Li₃H⁹⁺ as an irregular cluster: a lower bound from the local energy, built term by term

An electron moves around these fixed nuclei, with positions (x, y, z) in bohr:
  1: charge 1 at (−1.2, 0.3, −0.3)
  2: charge 3 at (−0.4, 0.1, 0.4)
  3: charge 3 at (−0.1, −0.5, −0.2)
  4: charge 3 at (0.6, 0.5, −0.2)
E is the ground-state energy. In atomic units, without the constant repulsion between the nuclei, H = −∇²/2 + V, where V is the sum over the nuclei of −(charge)/(distance from the nucleus). Write Δ for ∇².
A variational calculation with many Gaussians gives E ≈ −12.153 (computed). The task is to prove a lower bound without a basis set.

Terms that are alike share a coefficient, and are written as sums:
  Σ is over all the nuclei
  Σ_A is over nucleus 1
  Σ_B is over nucleus 2
  Σ_C is over nucleus 3
  Σ_D is over nucleus 4
  Σ_K is over the pair (2, 3), 0.90 apart
  Σ_L is over the pair (1, 2), 1.1 apart
  Σ_M is over the pair (3, 4), 1.2 apart
  Σ_N is over the pair (2, 4), 1.2 apart
  Σ_O is over the pair (1, 3), 1.4 apart
  Σ_U is over the triple (2, 3, 4)
Inside a sum, a, b and d are the electron's distances from the first, second and third nucleus. So |∇a| = 1 and Δa = 2/a, and c = ∇a·∇b is the cosine of the angle between the directions to the two nuclei. Also r² = x² + y² + z².

The local energy of φ = exp(−S) is
  W = Hφ/φ = V + ΔS/2 − |∇S|²/2.
For any state ψ, integration by parts gives ⟨ψ|H − W|ψ⟩ = ∫|∇ψ − ψ∇φ/φ|²/2 ≥ 0, so E ≥ inf W (Barta's inequality). Here S must be finite inside the region. It may have cusps, but no kink across a surface, which would add a delta function to W. W is concave in the coefficients of S, so optimizing them is a convex problem with one constraint for each configuration, and only a few constraints are active. Adding a multiple of f to S changes W at the rate Δf/2 − ∇S·∇f. It can raise the best bound by at most its coefficient times the sum of these rates, weighted by the active constraints' Lagrange multipliers. Limits are for ε → 0⁺. Where W diverges, the constraint is that its leading coefficient is not negative, and the rates are those of that coefficient. The rates use the printed coefficients. Multipliers and optimized values are only computed. The multipliers add up to 1, apart from those where W diverges, and negligible ones are left out. “Proved” means that W ≥ the bound was verified for all configurations by interval arithmetic on boxes, with 1/r as a coordinate far away, and with each pole bounded through its coefficient. Proved bounds are rounded down, and the gaps and their percentages come from the bounds and E as printed.

Start with S = α Σ_A(a) + β Σ_B(a) + γ Σ_C(a) + δ Σ_D(a), a product of orbitals on all the nuclei. W's poles at the nuclei must not be negative, so α ≥ 1, β ≥ 3, γ ≥ 3 and δ ≥ 3. But far away all the ∇a are parallel, so |∇S|² tends to at least 100, and the best bound is only −50. S needs each cusp only near its own nucleus.

Each new term comes from a scan of simple ones, with additive constants sized from the variational calculation. Every candidate in turn is added, with all the coefficients roughly optimized, and one is picked by how close its bound comes to the computed E, with a penalty for a long formula. The other candidates shown are sampled afterwards, favouring those that gain, but leaving out any that beat it or nearly tie. Pairs of the candidates shown are tried too, though some may be skipped. A pair is kept only if it looks clearly better than those tried that include the term picked and have no tiny coefficient. The search also tries dropping a term that it added earlier. These tries are reported only when they are adopted.

Round 1. About 440 candidates are tried for a term ηf, including these:
  f = ln(0.1 Σ_A(exp(−2.5a)) + Σ_B(exp(−2.5a)) + Σ_C(exp(−2.5a)) + Σ_D(exp(−2.5a))).
  f = x²y²/(0.2 + r²)³, Δf = 2x²/(0.2 + r²)³ + 2y²/(0.2 + r²)³ − 66x²y²/(0.2 + r²)⁴ + 48r²x²y²/(0.2 + r²)⁵.
  f = ln(Σ(exp(−4a))), for which, with m for the sum, ∇m = Σ((−4 exp(−4a))∇a), Δm = Σ((16 − 8/a) exp(−4a)) and Δf = Δm/m − |∇m|²/m².
  f = Σ_L(1/(a + b)), Δf = Σ_L(−2/(a(a + b)²) − 2/(b(a + b)²) + 4(1 + c)/(a + b)³).
  f = Σ_L(b/(1 + a)), Δf = Σ_L(2/(b(1 + a)) − 2b/(a(1 + a)²) − 2c/(1 + a)² + 2b/(1 + a)³).
  f = Σ_K(ln(0.5 + (a − b)²)), Δf = Σ_K(4(a − b)/(a(0.5 + (a − b)²)) − 4(a − b)/(b(0.5 + (a − b)²)) + 4(1 − c)/(0.5 + (a − b)²) + 8(a − b)²(c − 1)/(0.5 + (a − b)²)²).
With all the coefficients optimized again:
  f | best η | bound
  ln(0.1 Σ_A(exp(−2.5a)) + Σ_B(exp(−2.5a)) + Σ_C(exp(−2.5a)) + Σ_D(exp(−2.5a))) | −1.3 | −12.7
  x²y²/(0.2 + r²)³ | no gain (meaning under about 1% of what is left to gain)
  ln(Σ(exp(−4a))) | −0.66 | −13.6
  Σ_L(1/(a + b)) | −2.4 | −43.1
  Σ_L(b/(1 + a)) | −2.2 | −37.8
  Σ_K(ln(0.5 + (a − b)²)) | −1.2 | −24.0
Keep ln(0.1 Σ_A(exp(−2.5a)) + Σ_B(exp(−2.5a)) + Σ_C(exp(−2.5a)) + Σ_D(exp(−2.5a))), so that S = α Σ_A(a) + β Σ_B(a) + γ Σ_C(a) + δ Σ_D(a) + η ln(0.1 Σ_A(exp(−2.5a)) + Σ_B(exp(−2.5a)) + Σ_C(exp(−2.5a)) + Σ_D(exp(−2.5a))).
With η = −1.25, δ = 0.2, γ = 0.37, β = 0.38 and α = 0.1, E ≥ −12.69 is proved, which leaves a gap of 0.54 to the computed E.
At the optimum, the active constraints are:
  (1) (−0.31, 0.13, −0.19), 0.60 from nucleus 2: multiplier 0.39
  (2) (0.1, −0.16, 0.28), 0.58 from nucleus 2: multiplier 0.3
  (3) (−0.46, 0.14, 0.56), 0.18 from nucleus 2: multiplier 0.17
  (4) (−0.06, −0.64, −0.26), 0.16 from nucleus 3: multiplier 0.14

Round 2. About 430 candidates are tried for a term ζf, including these:
  f = Σ_K(1/(a + b)), Δf = Σ_K(−2/(a(a + b)²) − 2/(b(a + b)²) + 4(1 + c)/(a + b)³).
  f = Σ_U(abd/(a + b + d)²).
  f = Σ_N(1/(a + b)), Δf = Σ_N(−2/(a(a + b)²) − 2/(b(a + b)²) + 4(1 + c)/(a + b)³).
  f = Σ_M(ln(0.2 + ab)), Δf = Σ_M(2a/(b(0.2 + ab)) + 2b/(a(0.2 + ab)) + 2c/(0.2 + ab) − a²/(0.2 + ab)² − b²/(0.2 + ab)² − 2abc/(0.2 + ab)²).
  f = Σ_A(√(0.2 + a²)), Δf = Σ_A(3/√(0.2 + a²) − a²/((0.2 + a²)√(0.2 + a²))).
  f = Σ_N(a/(1 + b)), Δf = Σ_N(2/(a(1 + b)) − 2a/(b(1 + b)²) − 2c/(1 + b)² + 2a/(1 + b)³).
  f = Σ_O(1/(a + b)), Δf = Σ_O(−2/(a(a + b)²) − 2/(b(a + b)²) + 4(1 + c)/(a + b)³).
With all the coefficients optimized again:
  f | rates at (1), (2), (3), (4) | weighted sum | best ζ | bound
  Σ_K(1/(a + b)) | 0.86, 0.60, 2.7, 2.6 | 1.3 | 0.094 | −12.56
  Σ_U(abd/(a + b + d)²) | −0.14, −0.14, 0.19, 0.31 | −0.021 | −0.52 | −12.67
  Σ_N(1/(a + b)) | 0.068, −0.13, 1.1, 1.1 | 0.33 | 0.12 | −12.65
  Σ_M(ln(0.2 + ab)) | −0.20, 0.081, −4.1, 2.4 | −0.41 | no gain
  Σ_A(√(0.2 + a²)) | 2.11, −1.39, −0.604, −2.11 | 0.0078 | no gain
  Σ_N(a/(1 + b)) | 0.025, 0.13, 0.69, −0.86 | 0.046 | no gain
  Σ_O(1/(a + b)) | −0.69, 0.56, 0.93, 0.76 | 0.16 | 0.14 | −12.66
Keep Σ_K(1/(a + b)), so that S = α Σ_A(a) + β Σ_B(a) + γ Σ_C(a) + δ Σ_D(a) + η ln(0.1 Σ_A(exp(−2.5a)) + Σ_B(exp(−2.5a)) + Σ_C(exp(−2.5a)) + Σ_D(exp(−2.5a))) + ζ Σ_K(1/(a + b)).
With ζ = 0.09, η = −1.24, δ = 0.21, γ = 0.44, β = 0.44 and α = 0.1, E ≥ −12.58 is proved, which leaves a gap of 0.43.
At the optimum, the active constraints are:
  (1) (−0.13, −0.12, 0.11), 0.45 from nucleus 2: multiplier 0.35
  (2) (−0.37, 0.16, −0.23), 0.63 from nucleus 2: multiplier 0.25
  (3) (−0.48, 0.17, 0.62), 0.24 from nucleus 2: multiplier 0.19
  (4) (−0.04, −0.69, −0.28), 0.21 from nucleus 3: multiplier 0.14
  (5) (0.73, 0.59, −0.24), 0.16 from nucleus 4: multiplier 0.05
  (6) (0.1, −0.17, 0.29), 0.58 from nucleus 2: multiplier 0.02

Round 3. About 430 candidates are tried for a term κf, including these:
  f = Σ_M(b/(0.5 + a)), Δf = Σ_M(2/(b(0.5 + a)) − 2b/(a(0.5 + a)²) − 2c/(0.5 + a)² + 2b/(0.5 + a)³).
  f = Σ_L((a − b)⁴), Δf = Σ_L(8(a − b)³/a − 8(a − b)³/b + 24(1 − c)(a − b)²).
  f = ln(Σ_A(exp(−6a)) + 30 Σ_B(exp(−6a)) + Σ_C(exp(−6a)) + Σ_D(exp(−6a))).
  f = ln(Σ_A(exp(−6a)) + Σ_B(exp(−6a)) + Σ_C(exp(−6a)) + 10 Σ_D(exp(−6a))).
  f = ln(Σ_A(exp(−4a)) + 30 Σ_B(exp(−4a)) + Σ_C(exp(−4a)) + Σ_D(exp(−4a))).
With all the coefficients optimized again:
  f | rates at (1), (2), (3), (4), (5), (6) | weighted sum | best κ | bound
  Σ_M(b/(0.5 + a)) | 0.69, 1.1, 0.29, −2.1, 0.95, 1.4 | 0.35 | no gain
  Σ_L((a − b)⁴) | 0.67, 0.67, 2.2, 0.80, 0.74, −3.7 | 0.90 | no gain
  ln(Σ_A(exp(−6a)) + 30 Σ_B(exp(−6a)) + Σ_C(exp(−6a)) + Σ_D(exp(−6a))) | −9.7, 2.8, −0.65, −0.94, −11, −0.38 | −3.5 | −0.027 | −12.49
  ln(Σ_A(exp(−6a)) + Σ_B(exp(−6a)) + Σ_C(exp(−6a)) + 10 Σ_D(exp(−6a))) | 6.5, 13, −0.23, −3.5, −12, 11 | 4.6 | 0.016 | −12.50
  ln(Σ_A(exp(−4a)) + 30 Σ_B(exp(−4a)) + Σ_C(exp(−4a)) + Σ_D(exp(−4a))) | −6.7, 1.7, −0.41, 4.3, −3.7, −0.40 | −1.6 | −0.078 | −12.48
Keep ln(Σ_A(exp(−4a)) + 30 Σ_B(exp(−4a)) + Σ_C(exp(−4a)) + Σ_D(exp(−4a))), so that S = α Σ_A(a) + β Σ_B(a) + γ Σ_C(a) + δ Σ_D(a) + η ln(0.1 Σ_A(exp(−2.5a)) + Σ_B(exp(−2.5a)) + Σ_C(exp(−2.5a)) + Σ_D(exp(−2.5a))) + ζ Σ_K(1/(a + b)) + κ ln(Σ_A(exp(−4a)) + 30 Σ_B(exp(−4a)) + Σ_C(exp(−4a)) + Σ_D(exp(−4a))).
With κ = −0.08, ζ = 0.11, η = −1.16, δ = 0.2, γ = 0.46, β = 0.32 and α = 0.097, E ≥ −12.5 is proved, which leaves a gap of 0.35.
At the optimum, the active constraints are:
  (1) (−0.37, 0.18, −0.31), 0.72 from nucleus 2: multiplier 0.4492
  (2) (0.3, −0.5, −0.01), 0.44 from nucleus 3: multiplier 0.24
  (3) (−0.03, −0.71, −0.13), 0.23 from nucleus 3: multiplier 0.18
  (4) (−0.15, −0.15, 0.08), 0.45 from nucleus 3: multiplier 0.13
  (5) (−0.13, −0.5, −0.12), 0.085 from nucleus 3: multiplier 0.0008
  (6) (ε − 0.4, 0.1, 0.4), on nucleus 2: εW → β − 2.16η − 1.23ζ − 3.99κ − 3 (to three digits), multiplier 0.77

Round 4. About 430 candidates are tried for a term νf, including these:
  f = Σ_L(1/(a + b)).
  f = Σ_K((a − b)³), Δf = Σ_K(−6a²/b + 30a + 6b²/a − 30b − 12ac + 12bc).
  f = ln(Σ_A(exp(−6a)) + Σ_B(exp(−6a)) + 30 Σ_C(exp(−6a)) + Σ_D(exp(−6a))).
  f = y/(0.2 + r²)², Δf = 24r²y/(0.2 + r²)⁴ − 20y/(0.2 + r²)³.
With all the coefficients optimized again:
  f | rates at (1), (2), (3), (4), (5), (6) | weighted sum | best ν | bound
  Σ_L(1/(a + b)) | −0.11, 0.71, 0.88, −0.21, −0.29, −0.85 | −0.40 | no gain
  Σ_K((a − b)³) | −0.11, 1.1, −3.2, 0.29, −4.3, 2.4 | 1.5 | 0.049 | −12.43
  ln(Σ_A(exp(−6a)) + Σ_B(exp(−6a)) + 30 Σ_C(exp(−6a)) + Σ_D(exp(−6a))) | 5.0, 3.9, −3.2, −11, −56, −5.3 | −2.9 | −0.017 | −12.44
  y/(0.2 + r²)² | −2.9, −6.5, −9.2, 74, 12, 0 | 5.1 | no gain
Keep Σ_K((a − b)³), so that S = α Σ_A(a) + β Σ_B(a) + γ Σ_C(a) + δ Σ_D(a) + η ln(0.1 Σ_A(exp(−2.5a)) + Σ_B(exp(−2.5a)) + Σ_C(exp(−2.5a)) + Σ_D(exp(−2.5a))) + ζ Σ_K(1/(a + b)) + κ ln(Σ_A(exp(−4a)) + 30 Σ_B(exp(−4a)) + Σ_C(exp(−4a)) + Σ_D(exp(−4a))) + ν Σ_K((a − b)³).
With ν = 0.05, κ = −0.14, ζ = 0.11, η = −1.1, δ = 0.19, γ = 0.58, β = 0.085 and α = 0.106, E ≥ −12.45 is proved, which leaves a gap of 0.30.

So far, S = 0.106 Σ_A(a) + 0.085 Σ_B(a) + 0.58 Σ_C(a) + 0.19 Σ_D(a) − 1.1 ln(0.1 Σ_A(exp(−2.5a)) + Σ_B(exp(−2.5a)) + Σ_C(exp(−2.5a)) + Σ_D(exp(−2.5a))) + 0.11 Σ_K(1/(a + b)) − 0.14 ln(Σ_A(exp(−4a)) + 30 Σ_B(exp(−4a)) + Σ_C(exp(−4a)) + Σ_D(exp(−4a))) + 0.05 Σ_K((a − b)³)
gives E ≥ −12.45. The gap is 2.4% of the binding energy, −E.

The search went further. Those steps are left out, as each gained little or was not proved, but they did lead to a better bound. The best one proved is E ≥ −12.42, which leaves a gap of 0.27, and comes from
  S = 0.07 Σ_A(a) + 0.087 Σ_B(a) + 0.604 Σ_C(a) + 0.19 Σ_D(a) − 1.07 ln(0.1 Σ_A(exp(−2.5a)) + Σ_B(exp(−2.5a)) + Σ_C(exp(−2.5a)) + Σ_D(exp(−2.5a))) + 0.12 Σ_K(1/(a + b)) − 0.15 ln(Σ_A(exp(−4a)) + 30 Σ_B(exp(−4a)) + Σ_C(exp(−4a)) + Σ_D(exp(−4a))) + 0.06 Σ_K((a − b)³) − 0.015 ln(30 Σ_A(exp(−4a)) + Σ_B(exp(−4a)) + Σ_C(exp(−4a)) + Σ_D(exp(−4a))).